Error bounds on the π population of O6 in oxamide

Oxamide, C₂H₄N₂O₂, is the planar all-trans zigzag NH₂–C(O)–C(O)–NH₂, numbered 1 to 4 in that order, with O5 on C2 and O6 on C3. Its chain bonds lie in the yz plane at ±30° to +y, with the even atoms towards +z, and all its angles are 120°. Its bonds, and their symmetric copies, are N1–C2 = 1.35, C2–C3 = 1.52, C2–O5 = 1.23 and N–H = 1.01 Å. Ĥ is the Coulomb Hamiltonian of 8 π electrons (38 more are frozen) in 6 orbitals: π₁² π₂² π₃² π₄² of Hartree–Fock (RHF) in cc-pVDZ, and the 2 virtual π combinations closest to the STO-3G space. Its rounded integrals define a finite-basis problem, not the continuum one. Energies are in mEh, with totals counted from E(RHF) = −336.749 Eh. The Fock levels are π₁ −614 (23% each on C2 and C3), π₂ −546 (18% each on O5 and O6), π₃ −424 (28% each on N1 and N4), π₄ −412 (31% each on N1 and N4), π₅ 181 (27% each on C2 and C3) and π₆ 363 (35% each on C2 and C3). Percentages are uncertified weights of orbitals on atoms and, below, of vectors in excitations i → a of the RHF determinant (only the largest are listed).

ψ is the lowest of 57 ¹Ag states (in C₂h), and A is the π population of O6, the number of electrons in its atomic orbital, averaged over its C₂h images. Operators are projected on these states. Atomic orbitals are the valence STO-3G functions, projected on the active orbitals and Löwdin-orthogonalized. Enclose ⟨A⟩ in ψ from the means E, a and standard deviations σ, Δ of Ĥ, A in trial states φ: the normalized Møller–Plesset wavefunctions through a given order. A sharp floor under the second level may be used. Bounds are rounded outwards. Widths are taken from the printed bounds; other table entries, intermediate steps and diagnostics use unrounded values.

As an exception, ratios quoted in the text come from the printed numbers. Bounds on sin θ and the margin after ± are rounded up, and the worst-case cos θ down.

The one-electron matrix of A has the rounded eigenvalues 0 (×4), 0.5 (×2). Filling the unrounded ones from either end with 4 pairs gives A₋ = 0 ≤ A ≤ A₊ = 2. Shell by shell, RHF gives 2×0.1476 (π₁) + 2×0.1781 (π₂) + 2×0.2203 (π₃) + 2×0.1922 (π₄) ≈ 1.476. The determinant's Δ² = 2×0.175² (π₄ → π₅) + 2×0.154² (π₁ → π₅) + 2×0.150² (π₃ → π₆) + 2×0.135² (π₂ → π₆) ≈ 0.436², and its σ² = 213² is 24% π₁ π₂ → π₅ π₆, 19% π₃ π₄ → π₅ π₆ and 9.1% π₁² → π₅². The second ¹Ag level (84% π₄ → π₅), rounded down, is β = 311. A verified Cholesky factorization of Ĥ − β plus a rank-one term proves that only ψ lies below it (this step needs the whole matrix, and is not timed below).

Write ψ = φ cos θ + χ sin θ, with χ ⊥ φ. Any admixture of levels above β adds to the spread of φ's energy, so (Temple, Eckart) tan θ ≤ σ/(β − E), which for order 1 is 74.06/(311 + 38.4): at worst, sin θ = 0.2074 and cos θ = 0.9782. If B ⪰ 0 has mean b in φ, Cauchy–Schwarz gives ⟨B⟩ ≥ ⟨ψ|B|φ⟩²/b ≥ (b cos θ − Δ sin θ)²/b for a positive bracket (Weinhold). Here a = 1.470 and Δ = 0.3991. For B = A the bracket is 1.470×0.9782 − 0.3991×0.2074 = 1.355, so ⟨A⟩ ≥ 1.355²/1.470 ≈ 1.24. For B = 2 − A the bracket is 0.530×0.9782 − 0.3991×0.2074 = 0.436, so ⟨A⟩ ≤ 2 − 0.436²/0.530 ≈ 1.65. Without Δ, the bound a ± (A₊ − A₋) sin θ = 1.470 ± 0.415 is 2.0 times as wide.

The same steps for each trial state, with the milliseconds taken to find it, give:
φ | dimension | ms | E | σ | a | Δ | sin θ ≤ | lower | upper
RHF | 1 | <0.1 | 0.0 | 213 | 1.476 | 0.436 | 0.565 | 0.64 | 1.94
order 1 | 25 | <0.1 | −38.4 | 74.1 | 1.470 | 0.399 | 0.208 | 1.24 | 1.65
order 2 | 57 | <0.1 | −43.7 | 31.5 | 1.446 | 0.391 | 0.0886 | 1.36 | 1.52
order 3 | 57 | 0.1 | −44.7 | 15.1 | 1.431 | 0.389 | 0.0426 | 1.395 | 1.465
order 4 | 57 | 0.1 | −44.9 | 7.70 | 1.423 | 0.388 | 0.0217 | 1.405 | 1.440
order 6 | 57 | 0.2 | −45.0 | 2.03 | 1.4173 | 0.388 | 0.00571 | 1.4128 | 1.4218
order 8 | 57 | 0.2 | −45.0 | 0.509 | 1.4162 | 0.388 | 0.00144 | 1.4150 | 1.4173

The RHF value, 1.47638, is first excluded by order 3, and order 8 proves that correlation in this space lowers ⟨A⟩ by 0.0590 to 0.0614. The width at order 8 is 3.8% of 0.0605, the distance from RHF's 1.4764 to the uncertified true 1.4159.

Diagonalization (uncertified) gives E₀ = −44.98 and ⟨A⟩ = 1.41593, and locates the slack. For some of the trial states, the table compares the bound on sin θ that an exact E₀ would allow with the true value, and then shows what the error χ is made of and how much it changes ⟨A⟩:
φ | E − E₀ | Eckart's √((E − E₀)/(β − E₀)) | true sin θ | χ | unsigned cosine of χ and (A − a)φ | linear term, sin 2θ ⟨χ, Aφ⟩ | ⟨A⟩ − a
order 1 | 6.6 | 0.14 | 0.098 | 57% doubles | 0.69 | −0.054 | −0.054
order 2 | 1.3 | 0.062 | 0.047 | 48% singles | 0.81 | −0.030 | −0.030
order 3 | 0.30 | 0.030 | 0.023 | 49% singles | 0.82 | −0.015 | −0.015
order 4 | 0.074 | 0.015 | 0.011 | 47% singles | 0.79 | −0.0069 | −0.0070
order 6 | 0.0046 | 0.0036 | 0.0027 | 38% singles | 0.67 | −0.0014 | −0.0014

At order 2, the bound on sin θ is 1.9 times the truth: it allows for an error only 356 above E₀, while the root-mean-square excitation is 667.

With order 8's sin θ ≤ 0.00144, the same quantity at some other places (* averaged over equivalent places) is bounded too:
place | range | RHF | a | Δ | lower | upper
N1* | [0, 2] | 1.761 | 1.7611 | 0.308 | 1.7602 | 1.7621
C2* | [0, 2] | 0.7626 | 0.8227 | 0.428 | 0.8214 | 0.8240

This proves the order C2 < O6 < N1.

Varying N1–C2, with new orbitals, order 8 gives:
N1–C2 | β − E | σ | sin θ ≤ | range | a | Δ | lower | upper
1.20 Å | 386 | 0.250 | 0.000647 | [0, 2] | 1.51642 | 0.380 | 1.51592 | 1.51691
1.35 Å | 356 | 0.509 | 0.00144 | [0, 2] | 1.4162 | 0.388 | 1.4150 | 1.4173
1.50 Å | 336 | 0.722 | 0.00216 | [0, 2] | 1.3411 | 0.387 | 1.3394 | 1.3428
1.60 Å | 327 | 0.807 | 0.00247 | [0, 2] | 1.3050 | 0.385 | 1.3031 | 1.3070

So ⟨A⟩ falls at each step from 1.20 Å to 1.60 Å.